Handy–Bessis bounds for a superconducting island with Josephson energy −25 cos φ + 25 cos 2φ − 6 cos 4φ

A superconducting island has H = 4n² + V in units of its charging energy e²/2C, with V = −25 cos φ + 25 cos 2φ − 6 cos 4φ. The phase φ has period 2π, and n = −i d/dφ counts Cooper pairs, with no cut-off. V has local minima of −32.6 at φ ≈ ±1.44; a local minimum of −6.00 at φ = 0; local maxima of −5.38 at φ ≈ ±0.350; a local maximum of 44.0 at φ = π. Bound the lowest level, E₀.

Bounds, including derived ones, are rounded outwards (lower ones down, upper ones up). Widths come from the printed numbers, and keep two significant digits.

The lowest state has no node, so cₜ = ∫ψ cos tφ dφ are the moments of a positive measure. For a test function h, (H − E)h = R with
  R = −4h″ + (−25 cos φ + 25 cos 2φ − 6 cos 4φ − E)h.
At E = E₀, ∫Rψ dφ = 0. Taking h = cos tφ gives
  −3cₜ₊₄ + 12.5cₜ₊₂ − 12.5cₜ₊₁ + [4t² − E]cₜ − 12.5cₜ₋₁ + 12.5cₜ₋₂ − 3cₜ₋₄ = 0
With c₀ = 1, in terms of E, c₁, c₂ and c₃,
  c₄ = (−E − 25c₁ + 25c₂)/6
  c₅ = (−25 + 33c₁ − 2Ec₁ − 25c₂ + 19c₃)/6
  c₆ = (150 − 25E − 775c₁ + 781c₂ − 12Ec₂ − 150c₃)/36
  c₇ = (−625 + 25E + 1564c₁ − 50Ec₁ − 1400c₂ + 907c₃ − 12Ec₃)/36
  c₈ = (7284 − 1393E + 12E² − 43525c₁ + 600Ec₁ + 43375c₂ − 600Ec₂ − 7500c₃)/216

Their Toeplitz matrix must be positive. Where that fails, some h has R > 0, which the integral above forbids at E₀. At E = −20,
  h = 4.8 + 0.3 cos φ − 2 cos 2φ − 1.4 cos 3φ + cos 4φ
  h″ = −0.3 cos φ + 8 cos 2φ + 12.6 cos 3φ − 16 cos 4φ
  R = 64.25 − 97.35 cos φ + 80.25 cos 2φ − 63.05 cos 3φ + 47.7 cos 4φ − 30.9 cos 5φ + 18.5 cos 6φ + 4.2 cos 7φ − 3 cos 8φ
R is positive, with minimum 2.3 at φ ≈ ±0.511. As h > 0 too, the local energy E + R/h exceeds E, and E₀ > −20 (Barta).
At E = −17.14,
  h = 246 + 120 cos φ − 187 cos 2φ − 64 cos 3φ + 43 cos 4φ + 12.4 cos 5φ − 5 cos 6φ − 2.6 cos 7φ + cos 8φ
  h″ = −120 cos φ + 748 cos 2φ + 576 cos 3φ − 688 cos 4φ − 310 cos 5φ + 180 cos 6φ + 127.4 cos 7φ − 64 cos 8φ
  R = 249.94 − 420.9 cos φ + 366.32 cos 2φ − 298.16 cos 3φ + 255.02 cos 4φ − 214.964 cos 5φ + 182.8 cos 6φ − 157.164 cos 7φ + 114.14 cos 8φ − 82.2 cos 9φ + 27.5 cos 10φ + 7.8 cos 11φ − 3 cos 12φ
R is positive, with minimum 1.6 at φ ≈ ±0.816. Also h > 0, so E₀ > −17.14.
At E = −16,
  h = −23.4 − 16 cos φ + 20 cos 2φ + 7 cos 3φ − 4 cos 4φ − 2 cos 5φ + cos 6φ
  h″ = 16 cos φ − 80 cos 2φ − 63 cos 3φ + 64 cos 4φ + 50 cos 5φ − 36 cos 6φ
  R = 87.6 − 112.5 cos φ + 54.5 cos 2φ − 13 cos 3φ + 20.4 cos 4φ − 59 cos 5φ + 75 cos 6φ − 58.5 cos 7φ + 24.5 cos 8φ + 6 cos 9φ − 3 cos 10φ
R is positive, with minimum 2.1 at φ ≈ ±1.64. Here h changes sign at φ ≈ ±2.64. Kept only where h < 0, so that hR < 0, the test function is a trial state of energy below E, so E₀ < −16.
At E = −16.87,
  h = −231.7 − 132 cos φ + 190 cos 2φ + 60 cos 3φ − 40 cos 4φ − 13 cos 5φ + 5 cos 6φ + 2.6 cos 7φ − cos 8φ
  h″ = 132 cos φ − 760 cos 2φ − 540 cos 3φ + 640 cos 4φ + 325 cos 5φ − 180 cos 6φ − 127.4 cos 7φ + 64 cos 8φ
  R = 236.221 − 378.34 cos φ + 267.8 cos 2φ − 127.1 cos 3φ + 8.4 cos 4φ + 96.69 cos 5φ − 148.15 cos 6φ + 160.962 cos 7φ − 122.87 cos 8φ + 84 cos 9φ − 27.5 cos 10φ − 7.8 cos 11φ + 3 cos 12φ
R is positive, with minimum 2.4 at φ ≈ ±1.12. Here h changes sign at φ ≈ ±2.81, so E₀ < −16.87.
The table has the best bounds found as more moments are used, each with an exactly checked h. Diagonalization guides the search for E. The interval's width is relative to the first excitation energy, E₁ − E₀ ≈ 0.724.

moments up to | largest parity block | E₀ | width | seconds
harmonic 4 | 3 | [−32.70, 44.38] | 110 | 0.02
harmonic 6 | 4 | [−26.36, −3.94] | 31 | 0.02
harmonic 8 | 5 | [−19.53, −12.56] | 9.6 | 0.03
harmonic 10 | 6 | [−17.65, −16.40] | 1.7 | 0.04
harmonic 12 | 7 | [−17.11, −16.91] | 0.28 | 0.05
harmonic 14 | 8 | [−17.027, −17.002] | 0.035 | 0.06
harmonic 16 | 9 | [−17.0155, −17.0130] | 0.0035 | 0.07
harmonic 20 | 11 | [−17.014256, −17.014240] | 2.2×10⁻⁵ | 0.1
harmonic 24 | 13 | [−17.014247824, −17.014247776] | 6.6×10⁻⁸ | 0.2

E₀ is concave in the coefficient of cos φ in V, with slope ⟨cos φ⟩. The same method gives E₀ ≥ −17.17749461 at −25.6 and E₀ ≥ −16.8559733 at −24.4. The chords to E₀ ≤ −17.014247776 at −25 put ⟨cos φ⟩ in [0.2637, 0.2721], and diagonalization gives 0.2679.

Let E* be the lowest level for V = −25 cos φ + 25 cos 2φ − 3 cos 4φ. With test functions h,
  R = −4h″ + (−25 cos φ + 25 cos 2φ − 3 cos 4φ − E)h
  −1.5cₜ₊₄ + 12.5cₜ₊₂ − 12.5cₜ₊₁ + [4t² − E]cₜ − 12.5cₜ₋₁ + 12.5cₜ₋₂ − 1.5cₜ₋₄ = 0
  c₄ = (−E − 25c₁ + 25c₂)/3
  c₅ = (−25 + 33c₁ − 2Ec₁ − 25c₂ + 22c₃)/3
  c₆ = (75 − 25E − 700c₁ + 712c₂ − 6Ec₂ − 75c₃)/9
At E = −17.1,
  h = 55 + 27 cos φ − 37 cos 2φ − 14 cos 3φ + 6 cos 4φ + 3 cos 5φ − cos 6φ
  h″ = −27 cos φ + 148 cos 2φ + 126 cos 3φ − 96 cos 4φ − 75 cos 5φ + 36 cos 6φ
  R = 131.5 − 163.8 cos φ + 119.8 cos 2φ − 21.4 cos 3φ − 15.9 cos 4φ + 73.3 cos 5φ − 68.1 cos 6φ + 71 cos 7φ − 21.5 cos 8φ − 4.5 cos 9φ + 1.5 cos 10φ
R is positive, with minimum 2.4 at φ ≈ ±1.35. Also h > 0, so E* > −17.1.
At E = −16,
  h = −41 − 30 cos φ + 35 cos 2φ + 11 cos 3φ − 4 cos 4φ − 3 cos 5φ + cos 6φ
  h″ = 30 cos φ − 140 cos 2φ − 99 cos 3φ + 64 cos 4φ + 75 cos 5φ − 36 cos 6φ
  R = 162.5 − 262 cos φ + 228.5 cos 2φ − 183 cos 3φ + 153 cos 4φ − 128 cos 5φ + 95 cos 6φ − 66.5 cos 7φ + 18.5 cos 8φ + 4.5 cos 9φ − 1.5 cos 10φ
R is positive, with minimum 1.6 at φ ≈ ±1.69. Here h changes sign at φ ≈ ±2.59, so E* < −16.
Moments up to harmonic 24 put E* in [−16.533937302, −16.533937297], and E* − E₀ in [0.480310474, 0.480310527].